# Selected configuration interaction with a rigorous bound on everything left out: 6 electrons in 5 orbitals of cis-diazene with its N2–N3 bond stretched to 1.35 Å

cis-diazene (H₂N₂, SMILES [H]/N=N\[H], with its heavy atoms numbered from the left), with its N2–N3 bond stretched from 1.20 to 1.35 Å. Bond lengths in Å: N3–H4 1.04. We keep 6 electrons in 5 localized RHF/6-31G* orbitals, and freeze the other 10. Filled in the mean field: 1 = σ(N3–H4), 2 = sp(N3), 3 = π(N2–N3). Empty: 4 = π*(N2–N3), 5 = σ*(N3–H4). The exchange integrals (pq|pq) listed below are rounded up, to keep the repulsion positive.

H = Σ h_pq E_pq + ½ Σ (pq|rs) (E_pq E_rs − δ_qr E_ps), where E_pq = a†_p↑ a_q↑ + a†_p↓ a_q↓. It is defined by these rounded integrals, in millihartree, with h_pq = h_qp and (pq|rs) = (qp|rs) = (rs|pq). Any others are zero.
h11 = −3451, h22 = −3277, h33 = −2680, h44 = −2540, h55 = −2375, h12 = −228, h15 = −490, h25 = −16, h34 = 537
(11|11) = 774, (11|22) = 511, (11|33) = 422, (11|44) = 449, (11|55) = 676, (22|22) = 783, (22|33) = 456, (22|44) = 497, (22|55) = 494, (33|33) = 505, (33|44) = 523, (33|55) = 392, (44|44) = 568, (44|55) = 418, (55|55) = 654
(12|12) = 26, (13|13) = 23, (14|14) = 28, (15|15) = 172, (23|23) = 35, (24|24) = 49, (25|25) = 35, (34|34) = 177, (35|35) = 12, (45|45) = 17
(11|12) = 24, (11|15) = 60, (11|25) = 43, (11|34) = −139, (22|12) = 26, (22|15) = 141, (22|25) = −21, (22|34) = −161, (33|12) = 2, (33|15) = 91, (33|25) = −12, (44|12) = 10, (44|15) = 108, (44|25) = −7, (55|12) = 13, (55|15) = 17, (55|25) = 33, (55|34) = −122
(12|15) = 18, (12|25) = 22, (12|34) = −18, (13|14) = −24, (13|23) = 14, (13|24) = −17, (13|35) = 13, (13|45) = −16, (14|23) = −16, (14|24) = 21, (14|35) = −15, (14|45) = 19, (15|25) = −12, (15|34) = −53, (23|24) = −40, (23|35) = 6, (23|45) = −10, (24|35) = −9, (24|45) = 13, (25|34) = −8, (35|45) = −13

Proved bounds are rounded outwards, and the gaps between them come from the printed numbers. Means, estimates and other approximate numbers below are rounded one at a time, so a list of them can miss its exact total in the last digit, and one that shows as zero may just be small.

Let E be the lowest energy of 6 electrons with total spin 0. Diagonalizing H among a few configurations gives an upper bound, and second-order perturbation theory estimates what the others add. The aim is to turn that estimate into a lower bound, without using any matrix element between two of the others. Write n1 = E_11, T12 = E_12 + E_21 and so on.

## A cheap bound that depends only on the occupations

Let δn = n − (2, 2, 2, 0, 0), and let X_pq be δn_p for p = q and T_pq for p < q. Let W = ½ Σ (pq|rs) X_pq X_rs, summed over p ≤ q and r ≤ s. Then H − W is a one-electron operator, which is h plus the mean field's Hartree potential, less its Hartree energy and the self-interaction ½ Σ (pr|rq) E_pq:
H − W = −11839 − 548.5 δn1 − 241 δn2 − 290 δn3 − 21.5 δn4 + 304 δn5 − 160.5 T12 + 28.5 T15 − 20.5 T25 − 24.5 T34
Completing the square on each T in W leaves a screened repulsion between the δn alone. Rounded, with its diagonal lowered until an exact Cholesky factorization shows that W − W′ is a sum of squares, it is
W′ = 290 δn1² + 270 δn2² + 225 δn3² + 246 δn4² + 259.5 δn5² + 429 δn1 δn2 + 409 δn1 δn3 + 431 δn1 δn4 + 521 δn1 δn5 + 405 δn2 δn3 + 436 δn2 δn4 + 438 δn2 δn5 + 460 δn3 δn4 + 401 δn3 δn5 + 428 δn4 δn5
Squaring a_p ± a_q and its adjoint shows that ±T_pq is at most n_p + n_q, at most 4 − n_p − n_q, and so at most 2. Bound each T in H − W by the first of these if the mean field puts fewer than two electrons in p and q, by the second if it puts more, and otherwise by 2. Then H ≥ M, where
M = −11986 − 388 δn1 − 80.5 δn2 − 290 δn3 − 21.5 δn4 + 304 δn5 + W′

From here on, write the occupations in a row, and measure energies from that of the mean-field determinant 22200, which is −11366. M is −620 there, so it is a poor bound by itself. But it is positive for most occupations, and only eight of the 45 ways to occupy the orbitals with this spin have M ≤ 0:
22200: −620, 22110: −340.5, 22020: −39, 21210: −481, 21201: −144, 21120: −200.5, 20220: −182, 12210: −148.5

## Completing the square on the coupling

Let P project on some chosen occupations, with all their spin couplings, and Q on the rest. Take an energy L below the M of all the rest, and let D = Q (M − L) Q and C = Q H P. Then
H − L = (D + C)† D⁻¹ (D + C) + Q (H − M) Q + [P (H − L) P − C† D⁻¹ C].
The first two terms are nonnegative, so E ≥ L whenever the small matrix in brackets is. That matrix is second-order perturbation theory, with M in its denominators in place of the true energies. In each round below, the matrix in brackets was checked to be positive in exact arithmetic, and the upper bound, which is the lowest eigenvalue of PHP rounded up, was checked too. We stop if the two bounds differ by less than 1 millihartree plus 12% of the upper bound's size. Start with P as the occupations just listed.

## Round 1

P has eight states. The upper bound is −51.3, and the highest L that works is −99.7. The lowest eigenvector x of the matrix in brackets has its main weights of about 0.94 on 22200 and 0.06 on 22020.
For the main occupations outside P, the table shows the length v of the part of Hx that has them, the mean energy H̄ of that part, and how much it lowers the energy of x in perturbation theory and in the bound. The table has up to ten of them, those for which its last column is largest.

| occupations | v | H̄ | M | v²/(H̄ − L) | v²/(M − L) |
| --- | --- | --- | --- | --- | --- |
| 21111 | 19.9 | 872 | 131.5 | 0.4 | 1.7 |
| 20202 | 34.1 | 1833 | 515 | 0.6 | 1.9 |
| 20022 | 8.1 | 2368 | 1080 | 0.0 | 0.1 |
| 12111 | 73.7 | 1393 | 385 | 3.6 | 11.2 |
| 12021 | 10.0 | 1633 | 691.5 | 0.1 | 0.1 |
| 11220 | 33.7 | 1059 | 44.5 | 1.0 | 7.9 |
| 11202 | 15.8 | 1599 | 565.5 | 0.1 | 0.4 |
| 02220 | 22.7 | 1610 | 533 | 0.3 | 0.8 |
| 02202 | 166.9 | 1848 | 878 | 14.3 | 28.5 |
| 02022 | 41.5 | 2421 | 1479 | 0.7 | 1.1 |

Summed over everything outside P, with unrounded values, the energy of x is lowered by about 21.2 in perturbation theory and by 53.8 in the bound.
In the table, the difference is largest for 12111, 11220 and 02202, so move those into P.

## Round 2

P has twelve states. The upper bound is −69.1, and the highest L that works is −77.9. The lowest eigenvector x of the matrix in brackets has its main weights of about 0.92 on 22200 and 0.07 on 22020.

Summed over everything outside P, with unrounded values, the energy of x is lowered by about 4.1 in perturbation theory and by 10.0 in the bound.
The two bounds are now close, so stop here.

## Result

So −11443.9 ≤ E ≤ −11435.1 is proved for this Hamiltonian. The window is 8.8 millihartree wide, against the 69.1 by which the upper bound lies below the mean-field determinant. Diagonalizing in floating point gives E ≈ −11439.0, which isn't part of the proof.

# The same method for 6 electrons in 5 orbitals of the nitrite ion with its O1–N–O3 angle at 80°

The nitrite ion (NO₂⁻, SMILES O=N[O-], with its heavy atoms numbered from the left), with its O1–N–O3 angle set to 80°. Bond lengths in Å: O1–N, N–O3 1.27. We keep 6 electrons in 5 delocalized RHF/cc-pVDZ orbitals, named by their main parts, and freeze the other 18. Filled in the mean field: 1 = σ(O1–N), 2 = π(O1–N) + π(N–O3), 3 = π(O1–N) − π(N–O3). Empty: 4 = π*(O1–N–O3), 5 = σ*(O1–N). The exchange integrals (pq|pq) listed below are rounded up, to keep the repulsion positive.

H = Σ h_pq E_pq + ½ Σ (pq|rs) (E_pq E_rs − δ_qr E_ps), where E_pq = a†_p↑ a_q↑ + a†_p↓ a_q↓. It is defined by these rounded integrals, in millihartree, with h_pq = h_qp and (pq|rs) = (qp|rs) = (rs|pq). Any others are zero.
h11 = −3618, h22 = −2636, h33 = −2338, h44 = −2291, h55 = −2334, h15 = −125, h23 = −198, h24 = 52, h34 = −151
(11|11) = 869, (11|22) = 528, (11|33) = 479, (11|44) = 551, (11|55) = 768, (22|22) = 485, (22|33) = 464, (22|44) = 498, (22|55) = 508, (33|33) = 530, (33|44) = 440, (33|55) = 470, (44|44) = 565, (44|55) = 550, (55|55) = 744
(12|12) = 40, (13|13) = 22, (14|14) = 21, (15|15) = 204, (23|23) = 142, (24|24) = 129, (25|25) = 20, (34|34) = 102, (35|35) = 16, (45|45) = 31
(11|15) = 19, (11|23) = 112, (11|24) = −49, (11|34) = 77, (22|15) = −11, (22|24) = −17, (33|15) = 70, (33|24) = 84, (44|15) = −64, (44|24) = −79, (55|15) = 24, (55|23) = 105, (55|24) = −46, (55|34) = 84
(12|13) = 25, (12|14) = −10, (12|25) = −3, (12|35) = 14, (12|45) = 30, (13|14) = 3, (13|25) = 8, (13|35) = 15, (13|45) = 17, (14|25) = 19, (14|35) = 8, (14|45) = −14, (15|23) = 70, (15|24) = 105, (15|34) = 62, (23|34) = 116, (25|35) = 12, (25|45) = −8, (35|45) = 10

Let E be the lowest energy of 6 electrons with total spin 0.

## A cheap bound that depends only on the occupations

Let δn = n − (2, 2, 2, 0, 0), and let X_pq be δn_p for p = q and T_pq for p < q. Let W = ½ Σ (pq|rs) X_pq X_rs, summed over p ≤ q and r ≤ s. Then H − W is a one-electron operator, which is h plus the mean field's Hartree potential, less its Hartree energy and the self-interaction ½ Σ (pr|rq) E_pq:
H − W = −10316 − 444 δn1 − 90 δn2 + 202 δn3 + 263 δn4 + 650.5 δn5 + 10.5 T15 + 7.5 T23 + 87 T24 − 3.5 T34
Completing the square on each T in W leaves a screened repulsion between the δn alone. Rounded, with its diagonal lowered until an exact Cholesky factorization shows that W − W′ is a sum of squares, it is
W′ = 364.5 δn1² + 240.5 δn2² + 236.5 δn3² + 257.5 δn4² + 323 δn5² + 521 δn1 δn2 + 511 δn1 δn3 + 521 δn1 δn4 + 662 δn1 δn5 + 475 δn2 δn3 + 488 δn2 δn4 + 502 δn2 δn5 + 491 δn3 δn4 + 500 δn3 δn5 + 522 δn4 δn5
Squaring a_p ± a_q and its adjoint shows that ±T_pq is at most n_p + n_q, at most 4 − n_p − n_q, and so at most 2. Bound each T in H − W by the first of these if the mean field puts fewer than two electrons in p and q, by the second if it puts more, and otherwise by 2. Then H ≥ M, where
M = −10518 − 444 δn1 − 82.5 δn2 + 209.5 δn3 + 263 δn4 + 650.5 δn5 + W′

From here on, write the occupations in a row, and measure energies from that of the mean-field determinant 22200, which is −9824. M is −694 there, so it is a poor bound by itself. But it is positive for most occupations, and only seven of the 45 ways to occupy the orbitals with this spin have M ≤ 0:
22200: −694, 22110: −637.5, 22101: −193.5, 22020: −575, 22011: −133, 21210: −338.5, 21120: −271

## Completing the square on the coupling

In each round below, the matrix in brackets was checked to be positive in exact arithmetic, and the upper bound, which is the lowest eigenvalue of PHP rounded up, was checked too. Start with P as the occupations just listed.

## Round 1

P has seven states. The upper bound is −18.7, and the highest L that works is −181.4. The lowest eigenvector x of the matrix in brackets has its main weights of about 0.95 on 22200, 0.03 on 22110 and 0.03 on 21210.

| occupations | v | H̄ | M | v²/(H̄ − L) | v²/(M − L) |
| --- | --- | --- | --- | --- | --- |
| 20220 | 141.1 | 884 | 37 | 18.7 | 91.2 |
| 12201 | 46.7 | 1355 | 426 | 1.4 | 3.6 |
| 12111 | 159.8 | 1634 | 494.5 | 14.1 | 37.8 |
| 12021 | 24.9 | 1936 | 569 | 0.3 | 0.8 |
| 11211 | 216.2 | 1896 | 801.5 | 22.5 | 47.6 |
| 11121 | 40.5 | 2190 | 881 | 0.7 | 1.5 |
| 10221 | 32.2 | 2247 | 1197 | 0.4 | 0.8 |
| 02202 | 198.4 | 2379 | 1597 | 15.4 | 22.1 |
| 02112 | 34.4 | 2664 | 1677.5 | 0.4 | 0.6 |
| 01212 | 32.4 | 2931 | 1992.5 | 0.3 | 0.5 |

Summed over everything outside P, with unrounded values, the energy of x is lowered by about 74.9 in perturbation theory and by 207.8 in the bound.
In the table, the difference is largest for 20220, 12111 and 11211, so move those into P.

## Round 2

P has twelve states. The upper bound is −55.2, and the highest L that works is −88.1. The lowest eigenvector x of the matrix in brackets has its main weights of about 0.91 on 22200 and 0.05 on 22020.

| occupations | v | H̄ | M | v²/(H̄ − L) | v²/(M − L) |
| --- | --- | --- | --- | --- | --- |
| 21102 | 18.9 | 1701 | 720 | 0.2 | 0.4 |
| 20202 | 22.2 | 1771 | 1018 | 0.3 | 0.4 |
| 12201 | 19.0 | 1355 | 426 | 0.3 | 0.7 |
| 12021 | 95.1 | 1936 | 569 | 4.5 | 13.8 |
| 11121 | 56.3 | 2190 | 881 | 1.4 | 3.3 |
| 02220 | 15.8 | 1736 | 1124 | 0.1 | 0.2 |
| 02202 | 174.3 | 2379 | 1597 | 12.3 | 18.0 |
| 02022 | 54.7 | 2960 | 1764 | 1.0 | 1.6 |
| 01122 | 21.8 | 3218 | 2084 | 0.1 | 0.2 |
| 00222 | 38.1 | 3279 | 2408 | 0.4 | 0.6 |

Summed over everything outside P, with unrounded values, the energy of x is lowered by about 20.8 in perturbation theory and by 39.7 in the bound.
In the table, the difference is largest for 12021, 11121 and 02202, so move those into P.

## Round 3

P has 16 states. The upper bound is −70.5, and the highest L that works is −74.5. The lowest eigenvector x of the matrix in brackets has its main weights of about 0.93 on 22200 and 0.03 on 22020.

Summed over everything outside P, with unrounded values, the energy of x is lowered by about 2.3 in perturbation theory and by 4.4 in the bound.
The two bounds are now close, so stop here.

## Result

So −9898.5 ≤ E ≤ −9894.5 is proved for this Hamiltonian. The window is 4.0 millihartree wide, against the 70.5 by which the upper bound lies below the mean-field determinant. Diagonalizing in floating point gives E ≈ −9896.6, which isn't part of the proof.

# The same method for 6 electrons in 5 orbitals of the nitrite ion with its O1–N–O3 angle at 100°

The nitrite ion (NO₂⁻, SMILES O=N[O-], with its heavy atoms numbered from the left), with its O1–N–O3 angle set to 100°. Bond lengths in Å: O1–N, N–O3 1.27. We keep 6 electrons in 5 delocalized RHF/cc-pVDZ orbitals, named by their main parts, and freeze the other 18. Filled in the mean field: 1 = σ(O1–N), 2 = π(O1–N) + π(N–O3), 3 = π(O1–N) − π(N–O3). Empty: 4 = π*(O1–N–O3), 5 = σ*(O1–N). The exchange integrals (pq|pq) listed below are rounded up, to keep the repulsion positive.

H = Σ h_pq E_pq + ½ Σ (pq|rs) (E_pq E_rs − δ_qr E_ps), where E_pq = a†_p↑ a_q↑ + a†_p↓ a_q↓. It is defined by these rounded integrals, in millihartree, with h_pq = h_qp and (pq|rs) = (qp|rs) = (rs|pq). Any others are zero.
h11 = −3652, h22 = −2569, h33 = −2303, h44 = −2258, h55 = −2310, h15 = −95, h23 = −225, h24 = 98, h34 = −175
(11|11) = 886, (11|22) = 521, (11|33) = 473, (11|44) = 549, (11|55) = 776, (22|22) = 474, (22|33) = 450, (22|44) = 496, (22|55) = 504, (33|33) = 507, (33|44) = 438, (33|55) = 461, (44|44) = 563, (44|55) = 553, (55|55) = 746
(12|12) = 41, (13|13) = 24, (14|14) = 21, (15|15) = 203, (23|23) = 152, (24|24) = 128, (25|25) = 21, (34|34) = 113, (35|35) = 16, (45|45) = 32
(11|15) = 26, (11|23) = 126, (11|24) = −52, (11|34) = 89, (22|15) = −19, (22|24) = −26, (33|15) = 60, (33|24) = 74, (44|15) = −64, (44|24) = −79, (55|15) = 15, (55|23) = 108, (55|24) = −55, (55|34) = 86
(12|13) = 27, (12|14) = −10, (12|25) = −4, (12|35) = 14, (12|45) = 31, (13|14) = 3, (13|25) = 8, (13|35) = 16, (13|45) = 18, (14|25) = 20, (14|35) = 9, (14|45) = −13, (15|23) = 74, (15|24) = 102, (15|34) = 68, (23|34) = 125, (25|35) = 12, (25|45) = −8, (35|45) = 10

Let E be the lowest energy of 6 electrons with total spin 0.

## A cheap bound that depends only on the occupations

Let δn = n − (2, 2, 2, 0, 0), and let X_pq be δn_p for p = q and T_pq for p < q. Let W = ½ Σ (pq|rs) X_pq X_rs, summed over p ≤ q and r ≤ s. Then H − W is a one-electron operator, which is h plus the mean field's Hartree potential, less its Hartree energy and the self-interaction ½ Σ (pr|rq) E_pq:
H − W = −10341 − 479.5 δn1 − 87 δn2 + 151 δn3 + 279.5 δn4 + 663 δn5 + 19 T15 + 7.5 T23 + 89 T24 − 3.5 T34
Completing the square on each T in W leaves a screened repulsion between the δn alone. Rounded, with its diagonal lowered until an exact Cholesky factorization shows that W − W′ is a sum of squares, it is
W′ = 367.5 δn1² + 234 δn2² + 231.5 δn3² + 256.5 δn4² + 321.5 δn5² + 510 δn1 δn2 + 503 δn1 δn3 + 517 δn1 δn4 + 658 δn1 δn5 + 465 δn2 δn3 + 480 δn2 δn4 + 493 δn2 δn5 + 484 δn3 δn4 + 493 δn3 δn5 + 519 δn4 δn5
Squaring a_p ± a_q and its adjoint shows that ±T_pq is at most n_p + n_q, at most 4 − n_p − n_q, and so at most 2. Bound each T in H − W by the first of these if the mean field puts fewer than two electrons in p and q, by the second if it puts more, and otherwise by 2. Then H ≥ M, where
M = −10564 − 479.5 δn1 − 79.5 δn2 + 158.5 δn3 + 279.5 δn4 + 663 δn5 + W′

From here on, write the occupations in a row, and measure energies from that of the mean-field determinant 22200, which is −9839. M is −725 there, so it is a poor bound by itself. But it is positive for most occupations, and only seven of the 45 ways to occupy the orbitals with this spin have M ≤ 0:
22200: −725, 22110: −600, 22101: −160.5, 22020: −467, 22011: −30.5, 21210: −355.5, 21120: −216.5

## Completing the square on the coupling

In each round below, the matrix in brackets was checked to be positive in exact arithmetic, and the upper bound, which is the lowest eigenvalue of PHP rounded up, was checked too. Start with P as the occupations just listed.

## Round 1

P has seven states. The upper bound is −19.7, and the highest L that works is −174.2. The lowest eigenvector x of the matrix in brackets has its main weights of about 0.97 on 22200 and 0.02 on 21210.

| occupations | v | H̄ | M | v²/(H̄ − L) | v²/(M − L) |
| --- | --- | --- | --- | --- | --- |
| 21102 | 16.8 | 1791 | 766.5 | 0.1 | 0.3 |
| 20220 | 135.4 | 893 | 35 | 17.2 | 87.6 |
| 20202 | 22.2 | 1802 | 1010 | 0.2 | 0.4 |
| 12201 | 36.3 | 1405 | 448.5 | 0.8 | 2.1 |
| 12111 | 159.2 | 1766 | 585.5 | 13.1 | 33.4 |
| 11211 | 205.0 | 1955 | 837 | 19.7 | 41.6 |
| 11121 | 31.0 | 2319 | 988 | 0.4 | 0.8 |
| 10221 | 27.8 | 2309 | 1246.5 | 0.3 | 0.5 |
| 02202 | 199.6 | 2484 | 1684 | 15.0 | 21.4 |
| 01212 | 27.9 | 3047 | 2091.5 | 0.2 | 0.3 |

Summed over everything outside P, with unrounded values, the energy of x is lowered by about 67.8 in perturbation theory and by 189.7 in the bound.
In the table, the difference is largest for 20220, 12111 and 11211, so move those into P.

## Round 2

P has twelve states. The upper bound is −54.6, and the highest L that works is −82.2. The lowest eigenvector x of the matrix in brackets has its main weights of about 0.94 on 22200 and 0.03 on 22020.

| occupations | v | H̄ | M | v²/(H̄ − L) | v²/(M − L) |
| --- | --- | --- | --- | --- | --- |
| 22002 | 11.5 | 1557 | 524 | 0.1 | 0.2 |
| 21102 | 19.7 | 1791 | 766.5 | 0.2 | 0.5 |
| 20202 | 22.8 | 1802 | 1010 | 0.3 | 0.5 |
| 12201 | 13.9 | 1405 | 448.5 | 0.1 | 0.4 |
| 12021 | 70.7 | 2106 | 730.5 | 2.3 | 6.2 |
| 11121 | 50.8 | 2319 | 988 | 1.1 | 2.4 |
| 02220 | 17.0 | 1873 | 1221 | 0.1 | 0.2 |
| 02202 | 177.1 | 2484 | 1684 | 12.2 | 17.8 |
| 02022 | 44.9 | 3198 | 1990 | 0.6 | 1.0 |
| 00222 | 36.7 | 3399 | 2520 | 0.4 | 0.5 |

Summed over everything outside P, with unrounded values, the energy of x is lowered by about 17.6 in perturbation theory and by 29.9 in the bound.
In the table, the difference is largest for 12021, 11121 and 02202, so move those into P.

## Round 3

P has 16 states. The upper bound is −69.0, and the highest L that works is −72.2. The lowest eigenvector x of the matrix in brackets has its main weights of about 0.94 on 22200 and 0.02 on 22020.

Summed over everything outside P, with unrounded values, the energy of x is lowered by about 1.8 in perturbation theory and by 3.3 in the bound.
The two bounds are now close, so stop here.

## Result

So −9911.2 ≤ E ≤ −9908.0 is proved for this Hamiltonian. The window is 3.2 millihartree wide, against the 69 by which the upper bound lies below the mean-field determinant. Diagonalizing in floating point gives E ≈ −9909.9, which isn't part of the proof.